Foreseeing from small pieces where a 2-RDM bound needs help: two C–C π bonds and one C–F σ bond of fluoroacetylene with its C2–F bond stretched to 1.50 Å

Fluoroacetylene (C₂HF, SMILES C#CF, with its heavy atoms numbered from the left), with its C2–F bond stretched from 1.28 to 1.50 Å. It lies along z. Bond lengths in Å: C1–C2 1.19. We keep 6 electrons in 6 localized RHF/cc-pVDZ orbitals, and freeze the other 16. Filled in the mean field: 1 = σ(C2–F), 2 = πx(C1–C2), 3 = πy(C1–C2). Empty: 4 = πx*(C1–C2), 5 = πy*(C1–C2), 6 = σ*(C2–F).

H = Σ h_pq E_pq + ½ Σ (pq|rs)(E_pq E_rs − δ_qr E_ps), where E_pq = a_p†a_q + b_p†b_q, and a and b annihilate up and down electrons. Our bounds are for this finite model, defined by these rounded integrals, with h_pq = h_qp, (pq|rs) = (qp|rs) = (rs|pq) and all others zero. All energies are in millihartree.
h11 = −3133, h22 = −2487, h33 = −2487, h44 = −2176, h55 = −2176, h66 = −2401, h16 = −170, h24 = 216, h35 = 216
(11|11) = 818, (11|22) = 333, (11|33) = 333, (11|44) = 370, (11|55) = 370, (11|66) = 705, (22|22) = 493, (22|33) = 452, (22|44) = 491, (22|55) = 455, (22|66) = 380, (33|33) = 493, (33|44) = 455, (33|55) = 491, (33|66) = 380, (44|44) = 517, (44|55) = 477, (44|66) = 417, (55|55) = 517, (55|66) = 417, (66|66) = 681
(12|12) = 9, (13|13) = 9, (14|14) = 16, (15|15) = 16, (16|16) = 205, (23|23) = 20, (24|24) = 136, (25|25) = 14, (26|26) = 17, (34|34) = 14, (35|35) = 136, (36|36) = 17, (45|45) = 20, (46|46) = 32, (56|56) = 32
(11|16) = −119, (11|24) = −107, (11|35) = −107, (22|16) = 78, (22|24) = −5, (22|35) = −4, (33|16) = 78, (33|24) = −4, (33|35) = −5, (44|16) = 82, (44|24) = −6, (44|35) = −5, (55|16) = 82, (55|24) = −5, (55|35) = −6, (66|16) = −34, (66|24) = −121, (66|35) = −121
(12|14) = −11, (12|26) = 12, (12|46) = −16, (13|15) = −11, (13|36) = 12, (13|56) = −16, (14|26) = −15, (14|46) = 21, (15|36) = −15, (15|56) = 21, (16|24) = −34, (16|35) = −34, (23|45) = 18, (24|35) = 109, (25|34) = 14, (26|46) = −22, (36|56) = −22

We want to raise a lower bound on the energy E of the lowest singlet. In a large molecule, trying every condition would be too slow. Can small pieces of it, as in the method of increments, tell us which to add? The variational 2-RDM (two-electron reduced density matrix) lower bound, or bootstrap, is a semidefinite program. Its unknowns are the one- and two-body moments (expectation values), and it minimizes ⟨H⟩ under conditions that the true state meets. The moments that it finds, the minimizer, need not be those of any state. They can be taken real, and averaged over spin rotations and the changes of orbitals' signs that leave H unchanged. We start with the sum rules ⟨N⟩ = 6, ⟨E_pq N⟩ = 6⟨E_pq⟩ and ⟨S²⟩ = 0, and with ⟨O†O⟩ ≥ 0 for every O that removes two electrons (the P condition), adds two (Q) or moves one (G). At each step we try several further conditions, and keep the cheapest that gains at least two thirds as much as the best.

For orbital 1, say, n1 = E11, m1 = 2 − n1, S1 is its spin, and z1, s1 and d1 project on zero, single and double occupation. A configuration lists the number of electrons in each orbital. The upper bound comes from a trial state, here the lowest singlet eigenvector, at −10109.446. Its main configurations, with their weights rounded down, are 222000 92.7%, 211110 2.0%, 202200 1.5%, 220020 1.5%, 022002 1.3%, 112101 0.15%. Numbers are computed in floating point unless they are called proved. Proved bounds are rounded outwards. Unproved energies and gains can be off by 1 in their last digit, as we round them so that they add up. Working uses the printed numbers, an expectation value given without working uses the unrounded moments, and a 0 may be a small number rounded.

We group each empty orbital with the filled one with which it has the largest exchange integral (pq|pq), which gives {1,6}, {2,4} and {3,5}. A piece is a few of these groups, with the other orbitals frozen at their mean-field occupations. P, Q and G are exact for two electrons or two holes, so the error starts with pairs of groups. We compare them with the lowest singlet of each such piece that has two to four empty orbitals.
piece | filled orbitals | largest integral that excites both | gap
{1,2,4,6} | σ(C2–F) and πx(C1–C2) | (16|24) = −34 | 1.817
{1,3,5,6} | σ(C2–F) and πy(C1–C2) | (16|35) = −34 | 1.817
{2,3,4,5} | πx(C1–C2) and πy(C1–C2) | (24|35) = 109 | 2.000
If these errors simply added, the whole bound's would be 5.634.

Step 1. P, Q and G give −10115.682, which leaves a gap of 6.236. We show a few of the moments, rounded, in units of 10⁻⁴. We mostly pick ones that differ a lot from the trial state's, or that a test below depends on.
moment | meaning | trial state | minimizer
z1 | σ(C2–F) empty | 147 | 166
m1m2 | holes in σ(C2–F) times holes in πx(C1–C2) | 37 | 183
m1m3 | holes in σ(C2–F) times holes in πy(C1–C2) | 37 | 183
m1n6 | holes in σ(C2–F) times electrons in σ*(C2–F) | 621 | 708
S1·S2 | spin correlation of σ(C2–F) and πx(C1–C2) | −12 | −27
E61² | a pair from σ(C2–F) to σ*(C2–F) | −2394 | −2507
E42E53 | electrons from πx(C1–C2) to πx*(C1–C2) and from πy(C1–C2) to πy*(C1–C2) | −2753 | −3062
Against the trial state, the minimizer changes the terms of H that move no electrons by +8.30. Among the others, it saves most on moving two electrons from πx(C1–C2) and πy(C1–C2) to πx*(C1–C2) and πy*(C1–C2) (−6.53), then a pair from σ(C2–F) to σ*(C2–F) (−2.32).
With K = n4 + n5 + n6 electrons excited, ⟨K(K − 1)⟩/⟨K⟩ would be 1 for double excitations alone. It is 1.13 in the trial state and 1.45 in the minimizer, whose excitations come in larger bunches.

To find the numbered tests, we scan thousands of simple inequalities at the minimizer, and pick a few that it breaks, favouring short ones with a large estimated gain.

(1) The spin of σ(C2–F) can't pair fully with πx(C1–C2) and πy(C1–C2) at once. They have spin j ≤ 1, and its product with a spin ½ is at least −(j + 1)/2. So S1·(S2 + S3) ≥ −s1.
⟨s1 + S1·S2 + S1·S3⟩ = 25 + (−27) + (−27) = −29, which is impossible. The trial state gives 11.4.

(2) X = n6 − m1, the electrons in σ(C2–F) and σ*(C2–F) less 2, takes integer values, so X² ≥ X.
⟨X⟩ = ⟨n6 − m1⟩ = 369 − 357 = 12
⟨X²⟩ = ⟨m1 + n6 + 2 z1 + 2 d6 − 2 m1n6⟩ = 357 + 369 + 2(166) + 2(182) − 2(708) = 6
⟨½X(X − 1)⟩ = ½(6) − ½(12) = −3, which is impossible. The trial state gives 3.5.

Erdahl's T1 condition is ⟨O†O + OO†⟩ ≥ 0 for any sum O of products of three annihilators. The three-body terms cancel. T2 is like T1, but for products of a creator followed by two annihilators. Braces limit O to some orbitals. Doublet or quartet limits O to that spin. We can ask that a few orbitals have a positive reduced density matrix, with only the electron numbers and spins that the other orbitals can complete. Its higher moments are new unknowns, shared with any other condition on those orbitals.
A condition's cost is its number of Lagrange multipliers: one for an equation or inequality, and r(r + 1)/2 for each spin block with r rows, which makes 2034 for P, Q and G. Its gain is the rise in the bound when we add it and solve again. Its gain in its piece is defined in the same way, for the piece made of its own orbitals, with the conditions kept so far that lie there.
condition | cost | gain in its piece | gain
T1 on {1,2,4,6} | 220 | 1.776 | 1.422
T1 on {1,3,5,6} | 220 | 1.776 | 1.422
T1 on {2,3,4,5} | 220 | 0.552 | 0.659
quartet T2 on {1,2,4,6} | 300 | 1.776 | 1.185
quartet T2 on {2,3,4,5} | 300 | 0.552 | 0.584
density matrix of {1,3,5,6} | 860 | 1.817 | 2.344
We keep the density matrix of {1,3,5,6}, and the gap falls to 3.892.

Step 2.
moment | meaning | trial state | minimizer
d4 | πx*(C1–C2) doubly occupied | 178 | 212
m1m2 | holes in σ(C2–F) times holes in πx(C1–C2) | 37 | 247
m1n4 | holes in σ(C2–F) times electrons in πx*(C1–C2) | 38 | 245
m1n6 | holes in σ(C2–F) times electrons in σ*(C2–F) | 621 | 664
E42E53 | electrons from πx(C1–C2) to πx*(C1–C2) and from πy(C1–C2) to πy*(C1–C2) | −2753 | −2999
⟨K(K − 1)⟩/⟨K⟩ is 1.38, against 1.13 in the trial state.

The negative eigenvalues of the whole T1 matrix, over spin orbitals, add up to −905 in those units, with most weight on products of the orbitals 146 (22%), 235 (16%), 245 (8%) and 234 (7%). Those of T2 add up to −4074, led by 2†16 (7%), 4†24 (5%), 4†35 (4%) and 2†24 (3%).

(3) An odd number of electrons in σ(C2–F), πx(C1–C2) and σ*(C2–F) leaves a net spin. With Y = m1 − m2 − n6 + 1 and T = S1 + S2 + S6, Y + 2Tz is odd, so its square is at least 1, and averaging over rotations gives 3Y² + 4T² ≥ 3.
⟨Y²⟩ = ⟨1 + 3 m1 − m2 − n6 + 2 z1 + 2 z2 + 2 d6 − 2 m1m2 − 2 m1n6 + 2 m2n6⟩ = 10000 + 3(348) − 637 − 356 + 2(157) + 2(199) + 2(161) − 2(247) − 2(664) + 2(156) = 9575
⟨T²⟩ = ⟨¾ s1 + ¾ s2 + ¾ s6 + 2 S1·S2 + 2 S1·S6 + 2 S2·S6⟩ = ¾(35) + ¾(239) + ¾(34) + 2(−25) + 2(−4) + 2(−10) = 153
⟨3Y² + 4T² − 3⟩ = 3(9575) + 4(153) − 30000 = −663, which is impossible. The trial state gives 136.

(4) W = 2 S2·S4 + S4·S5 vanishes unless πx*(C1–C2) has an unpaired electron. If only orbital 2 has one too, W ≥ −3/2, and if only 5 has, W ≥ −¾. If both have, W is ¾ in the quartet and −¾ ± ½√3 in the doublets. So, rounding down, W ≥ −(13/8) s4.
⟨(13/8) s4 + 2 S2·S4 + S4·S5⟩ = (13/8)(209) + 2(−146) + (−100) ≈ −52, which is impossible. The trial state gives 32.

T2′ extends T2 by letting each of its two squares add its own single annihilators, on any of the same orbitals, to O.
condition | cost | gain in its piece | gain
T1 on {1,2,4,6} | 220 | 1.776 | 1.234
T1 on {1,3,5,6} | 220 | 0.000 | 0.000
quartet T2 on {1,2,4,6} | 300 | 1.776 | 0.834
quartet T2 on {1,3,5,6} | 300 | 0.000 | 0.000
quartet T2 on {2,3,4,5} | 300 | 0.552 | 0.364
density matrix of {2,3,4,5} | 860 | 2.000 | 1.314
T2′ on {1,2,4,6} | 2928 | 1.810 | 1.332
The last addition has cut the gain of T1 on {1,3,5,6} from 1.422 to 0.000. We keep T1 on {1,2,4,6}, and the gap falls to 2.658.

Step 3.
moment | meaning | trial state | minimizer
m2n4 | holes in πx(C1–C2) times electrons in πx*(C1–C2) | 929 | 1010
S2·S3 | spin correlation of πx(C1–C2) and πy(C1–C2) | −71 | −94
S2·S5 | spin correlation of πx(C1–C2) and πy*(C1–C2) | 46 | 63
S4·S5 | spin correlation of πx*(C1–C2) and πy*(C1–C2) | −71 | −94
E42E53 | electrons from πx(C1–C2) to πx*(C1–C2) and from πy(C1–C2) to πy*(C1–C2) | −2753 | −2979

(5) This tests the amplitude for moving a pair from πx*(C1–C2) to πy*(C1–C2) with the T2 operators u = E52a4, v = E42a5 and w = E45a2, writing (u,v) for ⟨u†v + vu†⟩.
(u,u) = ⟨n4 − ½ m2n4 + ½ m2n5 − ½ n4n5 − 2 S2·S5⟩ = 632 − ½(1010) + ½(291) − ½(284) − 2(63) = 4.5
(v,v) = ⟨n5 + ½ m2n4 − ½ m2n5 − ½ n4n5 − 2 S2·S4⟩ = 637 + ½(1010) − ½(291) − ½(284) − 2(−146) = 1146.5
(w,w) = ⟨n5 + ½ m2n4 − ½ m2n5 − ½ n4n5 − 2 S4·S5⟩ = 637 + ½(1010) − ½(291) − ½(284) − 2(−94) = 1042.5
(u,v) = ⟨−½ E54²⟩ = −½(100) = −50
(u,w) = ⟨−½ E54²⟩ = −½(100) = −50
(v,w) = ⟨−½ n5 − ¼ m2n4 + ¼ m2n5 + ¼ n4n5 + S2·S4 − S2·S5 + S4·S5⟩ = −½(637) − ¼(1010) + ¼(291) + ¼(284) + (−146) − 63 + (−94) ≈ −730
For O = 7u + v + w, (O,O) = 49(4.5) + 1146.5 + 1042.5 + 14(−50) + 14(−50) + 2(−730) = −450.5, which is impossible. The trial state gives 1096.

condition | cost | gain in its piece | gain
quartet T2 on {1,2,4,6} | 300 | 0.000 | 0.000
quartet T2 on {1,3,5,6} | 300 | 0.000 | 0.000
quartet T2 on {2,3,4,5} | 300 | 0.552 | 0.065
T2′ on {1,2,4,6} | 2928 | 0.035 | 0.098
T2′ on {2,3,4,5} | 2928 | 1.426 | 0.399
We keep T2′ on {2,3,4,5}, and the gap falls to 2.259.

Step 4.
moment | meaning | trial state | minimizer
m3 | holes in πy(C1–C2) | 586 | 617
n5 | electrons in πy*(C1–C2) | 585 | 615
S1·S2 | spin correlation of σ(C2–F) and πx(C1–C2) | −12 | −20
E41E62 | electrons from σ(C2–F) to πx*(C1–C2) and from πx(C1–C2) to σ*(C2–F) | 391 | 514
E42E53 | electrons from πx(C1–C2) to πx*(C1–C2) and from πy(C1–C2) to πy*(C1–C2) | −2753 | −2894
Against the trial state, the minimizer changes the terms of H that move no electrons by +3.38. Among the others, it saves most on moving two electrons from πx(C1–C2) and πy(C1–C2) to πx*(C1–C2) and πy*(C1–C2) (−2.96), then two electrons from σ(C2–F) and πx(C1–C2) to πx*(C1–C2) and σ*(C2–F) (−1.15).

The negative eigenvalues of T1 add up to −107, led by 234 (12%), 245 (11%), 156 (9%) and 136 (9%). Those of T2 add up to −599, led by 4†24 (7%), 2†24 (5%), 5†35 (4%) and 6†16 (4%).

condition | cost | gain in its piece | gain
T1 on {1,3,5,6} | 220 | 0.000 | 0.000
T1 on {2,3,4,5} | 220 | 0.000 | 0.000
density matrix of {1,2,4,6} | 860 | 0.042 | 0.621
T2′ on {1,2,4,6} | 2928 | 0.035 | 0.256
The last addition has raised the gain of T2′ on {1,2,4,6} from 0.098 to 0.256. We keep the density matrix of {1,2,4,6}, and the gap falls to 1.638.

In one more step we solve with 3 conditions, but find none that narrows the gap, so we stop.

At three of the four steps, a condition with the largest gain in its piece also gained most in the whole. These four additions cost 4868. Leaving out each addition in turn would lose 1.594, 0.000, 0.596 and 0.621. So T1 on {1,2,4,6} could now be dropped. For comparison, P, Q and G would leave 2.007 with all of T1 at a cost of 2695, or 0.602 with all of T2′ at a cost of 30201.

For the conditions that we kept, the Lagrange multipliers write H as a constant plus terms with nonnegative expectation values (a sum-of-squares certificate, too long to print). Rounding them and the trial state, checking in exact arithmetic and rounding the result outwards proves −10111.085 ≤ E ≤ −10109.446.
Evaluating the certificate in the trial state shows where the remaining gap is, rounded so as to add up: 0.007 in P, 0.014 in Q, 0.726 in G, 0.084 in the density matrix of {1,3,5,6}, 0.723 in T2′ on {2,3,4,5} and 0.084 in the density matrix of {1,2,4,6}. The other condition has under 0.001.